The occupation of π₄ in 3-borylpyrrole from energy bounds alone

3-Borylpyrrole, C₄H₆BN, is the planar ring NH–CH–C(BH₂)–CH–CH, numbered 1 to 5 in that order, with B6 on C3. The ring atoms lie on a circle in the yz plane, with z pointing from its centre to N1 and numbers increasing from +z towards +y, and outside bonds are radial (120° angles within substituents). It has N1–C2 = 1.35, C2–C3 = 1.40, C3–C4 = 1.45, C4–C5 = 1.38, C5–N1 = 1.38, C3–B6 = 1.52, N–H = 1.01, C–H = 1.09 and B–H = 1.19 Å. Ĥ is the Coulomb Hamiltonian of 6 π electrons (36 more are frozen) in 6 orbitals: π₁² π₂² π₃² of Hartree–Fock (RHF) in cc-pVDZ, and the 3 virtual π combinations closest to the STO-3G space. Its rounded integrals define a finite-basis problem, not the continuum one. Energies are in mEh, with totals counted from E(RHF) = −234.093 Eh. The Fock levels are π₁ −576 (51% on N1), π₂ −354 (34% on C3), π₃ −304 (37% on C5), π₄ 195 (61% on B6), π₅ 300 (41% on C5) and π₆ 424 (41% on C3). Percentages are uncertified weights of orbitals on atoms and, below, of vectors in excitations i → a of the RHF determinant (only the largest are listed).

ψ is the lowest of 175 ¹A′ states (in Cs), and A is the occupation of π₄, the number of electrons in that orbital. Operators are projected on these states. Enclose ⟨A⟩ in ψ from the concavity of the lowest energy of Ĥ + λA, using a sharp floor under the second level and these trial states, found anew at each λ in fixed orbitals: configuration interaction truncated by excitation rank. Bounds are rounded outwards. Widths are taken from the printed bounds; other table entries, intermediate steps and diagnostics use unrounded values.

As exceptions, the worked example's bounds on ⟨A⟩, its δ, each λ* and ratios quoted in the text come from the printed numbers. The Ritz bound U is rounded up, and Temple's L down.

The RHF value is 0. A's spectrum lies between A₋ = 0 and A₊ = 2. With ψ as a trial state, the lowest ¹A′ level of Ĥ + λA obeys E₀(λ) ≤ E₀(0) + λ⟨A⟩. So ⟨A⟩ is enclosed by a Ritz bound U ≥ E₀(0) and Temple's L = E − σ²/(β − E) ≤ E₀(±λ), where E and σ are a trial state's mean energy and spread. β is the second level (at λ = 0, 68% π₃ → π₄) rounded down, and is proved by an untimed Cholesky factorization after lifting the lowest state. λ is in mEh.

CISDT (120 functions) has U = −45.13. At λ = 500, L = −38.307 − 34.864²/(336 + 38.307) ≈ −41.56, so ⟨A⟩ ≥ (−41.56 + 45.13)/500 ≈ 0.00. At λ = −100, L = −48.566 − 43.400²/(138 + 48.566) ≈ −58.67, so ⟨A⟩ ≤ (−45.13 + 58.67)/100 ≈ 0.14.
λ | E | σ | β | L | ⟨A⟩
−500 | −401.02 | 93.7 | −361 | −620.40 | ≤ 1.16
−200 | −55.11 | 50.1 | 34 | −83.28 | ≤ 0.20
−100 | −48.57 | 43.4 | 138 | −58.67 | ≤ 0.14
−50 | −46.64 | 41.6 | 188 | −54.02 | ≤ 0.18
−20 | −45.69 | 40.8 | 216 | −52.05 | ≤ 0.35
0 | −45.13 | 40.3 | 234 | −50.95 | –
100 | −42.90 | 38.4 | 300 | −47.21 | ≥ −0.03
200 | −41.30 | 37.1 | 321 | −45.11 | ≥ 0.00
500 | −38.31 | 34.9 | 336 | −41.56 | ≥ 0.00
1000 | −35.79 | 33.1 | 344 | −38.68 | ≥ 0.00
2000 | −33.57 | 31.7 | 349 | −36.20 | ≥ 0.00

Summed over excited states, the uncertified curvature −E₀″(0) is χ = 2×0.0740²/589 (19% π₂ π₃ → π₄ π₅) + 2×0.0841²/626 (21% π₂ π₃ → π₄ π₅) + 2×0.0524²/700 (23% π₂² → π₄ π₅) + 2×0.0819²/763 (19% π₂ π₃ → π₄ π₅) + … ≈ 0.000124. If the uncertainty δ = U − L(0) = 5.82 and χ stayed constant, ±λ would give a width of 2δ/λ + χλ, which is least, 0.076, at λ* = √(11.64/0.000124) ≈ 310. At the two best λ, though, E − L is 3.2 and 10. Of the actual 0.14, rounding aside, about 74% comes from the errors of L, 18% from curvature and the rest from the error of U. Upper bounds E cannot replace L: doing so at λ = ±20 would claim [0.02579, 0.02805], and miss the true 0.02865.

For each trial space, trying round λ in a range set by λ*, the excitation gap and A's spread, and with the width in units of 0.0286, the distance from RHF's 0 to the uncertified true 0.0286:
trial | dimension | ms each | δ | λ* | best λ tried | lower | upper | width
RHF | 1 | <0.1 | 170 | 1700 | 2000, −100 | A₋ | A₊ | 70
CISD | 55 | 0.6 | 6.8 | 330 | 500, −100 | 0.00 | 0.16 | 5.6
CISDT | 120 | 1 | 5.8 | 310 | 500, −100 | 0.00 | 0.14 | 4.9
CISDTQ | 165 | 2 | 0.024 | 20 | ±20 | 0.0263 | 0.0314 | 0.18
CISDTQ5 | 174 | 3 | 0.0068 | 10 | ±10 | 0.0274 | 0.0300 | 0.091

From CISDT to CISDTQ5, δ shrinks 850-fold and the width 54-fold. The largest changes of occupation from RHF are π₂ −0.033, π₃ −0.058, π₄ +0.029, π₅ +0.056 and π₆ +0.025 (uncertified).